Is Seidl's plan optimal for three electrons with a softened Coulomb repulsion?

On a continuous line, the unit cells from x = 0 to 12 have constant densities ρ = A 0.1, B 0.1, C 0.1, D 0.1, E 0.1, F 0.2, G 0.3, H 0.4, J 0.8, K 0.4, L 0.2, M 0.2. Pairs at distance d repel with w = 1/√(d² + 9). V is the least mean repulsion of any plan, a joint distribution of the 3 positions with density ρ.

Bounds on V are rounded outwards (lower ones down, upper ones up), and percentages come from the printed numbers. Numbers after “at least” are rounded down, and those after “within” up, as is the constant κ.

With ∫xρ = 22.3 and ∫x²ρ = 188.000, the mean d² of a pair is at most (188.000 − 497.29/3) ≈ 22.24, which would need a fixed centre of mass. As w is falling and convex in d², V ≥ 0.536.

The running totals of ρ are 0.1, 0.2, 0.3, 0.4, 0.5, 0.7, 1, 1.4, 2.2, 2.6, 2.8, 3. Seidl's plan puts particles where they reach t, t + 1 and t + 2, for t uniform in (0, 1), moving linearly through
t | positions | repulsion, at the unrounded positions
0 | 0, 7, 8.75 | 0.527
0.1 | 1, 7.25, 8.88 | 0.556
0.2 | 2, 7.5, 9 | 0.589
0.3 | 3, 7.75, 9.25 | 0.620
0.4 | 4, 8, 9.5 | 0.658
0.5 | 5, 8.13, 9.75 | 0.702
0.6 | 5.5, 8.25, 10 | 0.719
0.7 | 6, 8.38, 10.5 | 0.718
0.8 | 6.33, 8.5, 11 | 0.707
1 | 7, 8.75, 12 | 0.686
Integrating over t gives V ≤ 0.6567717. The plan would be optimal if w were convex in d, but w is concave below d ≈ 2.12. The tangent at d = 3.82 stays under w down to 0, and using it on that stretch makes w convex and gives V ≥ 0.6416004. The two differ because neighbours come within 1.50.

A plan on cell centres becomes a continuous one, with the same distances, when all particles slide together across their cells. This one gives V ≤ 0.6605:
probability | cells | d | repulsion, rounded
0.1 | AHK | 7, 9, 2 | 0.1313 + 0.1054 + 0.2774 = 0.5141
0.1 | BHK | 6, 8, 2 | 0.1491 + 0.1170 + 0.2774 = 0.5435
0.1 | CHK | 5, 7, 2 | 0.1715 + 0.1313 + 0.2774 = 0.5802
0.1 | DJJ | 5, 5, 0 | 0.1715 + 0.1715 + 0.3333 = 0.6763
0.1 | EJJ | 4, 4, 0 | 0.2000 + 0.2000 + 0.3333 = 0.7333
0.1 | FJK | 3, 4, 1 | 0.2357 + 0.2000 + 0.3162 = 0.7519
0.1 | FJL | 3, 5, 2 | 0.2357 + 0.1715 + 0.2774 = 0.6846
0.1 | GHL | 1, 4, 3 | 0.3162 + 0.2000 + 0.2357 = 0.7519
0.2 | GJM | 2, 5, 3 | 0.2774 + 0.1715 + 0.2357 = 0.6846

For a lower bound, take any plan and round each coordinate up or down at random, independently and without bias, to a mesh of spacing h. That adds a variance of h²/6 on average, so if w″ ≤ κ the repulsion rises by at most κh²/6 for each pair, or κh²/2 in all. Here w″ peaks at d² = 13.5, and κ = 0.0075 suffices. Whatever the plan, each cell's weight goes equally to its ends, giving node occupations m. So for any potential u on the nodes, the rounded plan costs at least the mesh bound, Σmu + min(repulsion − Σu), minimized over all their configurations. For h = 1, with an optimal u rounded:
x = 0, 1, 2, 3, 4, 5, 6, 7, 8, 9, 10, 11, 12: m = 0.05, 0.1, 0.1, 0.1, 0.1, 0.15, 0.25, 0.35, 0.6, 0.6, 0.3, 0.2, 0.1; u = 0, 0.0294, 0.0639, 0.1013, 0.1475, 0.2045, 0.2758, 0.3432, 0.3618, 0.3579, 0.3042, 0.234, 0.1698
Rounded down, Σmu is 0.84081 and the minimum is −0.18715, with particles at 3, 8 and 10.

Finer meshes, with upper bounds from sliding plans across cells of side h (the best of which stands for V in gap/V), give
h | nodes | mesh bound | κh²/2, rounded up | V ≥ | V ≤ | gap/V | time
1 | 13 | 0.6536 | 0.0038 | 0.6498 | 0.6605 | 1.6% | 0.01 s
1/2 | 25 | 0.65523 | 0.00094 | 0.65429 | 0.65681 | 0.38% | 0.02 s
1/4 | 49 | 0.65571 | 0.00024 | 0.65547 | 0.65621 | 0.11% | 0.04 s
1/8 | 97 | 0.655853 | 0.000059 | 0.655794 | 0.656000 | 0.031% | 0.2 s
1/16 | 193 | 0.655910 | 0.000015 | 0.655895 | 0.655932 | 0.0056% | 0.9 s
1/32 | 385 | 0.6559175 | 0.0000037 | 0.6559138 | 0.6559243 | 0.0016% | 6 s

In the finest mesh plan, particles can coincide, and the centre of mass has variance 1.2, against 1.4 in Seidl's. A particle's mean distance to its nearest neighbour, by its cell, is (uncertified)
cell | A | B | C | D | E | F | G | H | J | K | L | M
Seidl's plan | 6.62 | 5.88 | 5.12 | 4.38 | 3.56 | 2.75 | 2.06 | 1.56 | 1.82 | 1.56 | 2.13 | 2.88
mesh plan | 6.62 | 5.88 | 5.13 | 4.70 | 4.19 | 2.60 | 1.85 | 1.81 | 1.28 | 1.88 | 2.28 | 3.12

The best of these bounds are 0.6559138 ≤ V ≤ 0.6559243, so Seidl's plan is too high by at least 0.12%. Changing the range in w = 1/√(d² + s), and taking the better of the mesh h = 1/16 and the bounds from Seidl's plan:
s | V ≥ | V ≤ | Seidl's plan | which is
1 | 0.9538 | 0.9539 | 0.9539 | optimal, as the tangent at d = 1.28 leaves w unchanged at all its distances
4 | 0.790558 | 0.790606 | 0.790606 | within 0.0061%, but not proved optimal
25 | 0.47633 | 0.47636 | 0.48020 | too high by at least 0.80%
81 | 0.30210 | 0.30212 | 0.30434 | too high by at least 0.73%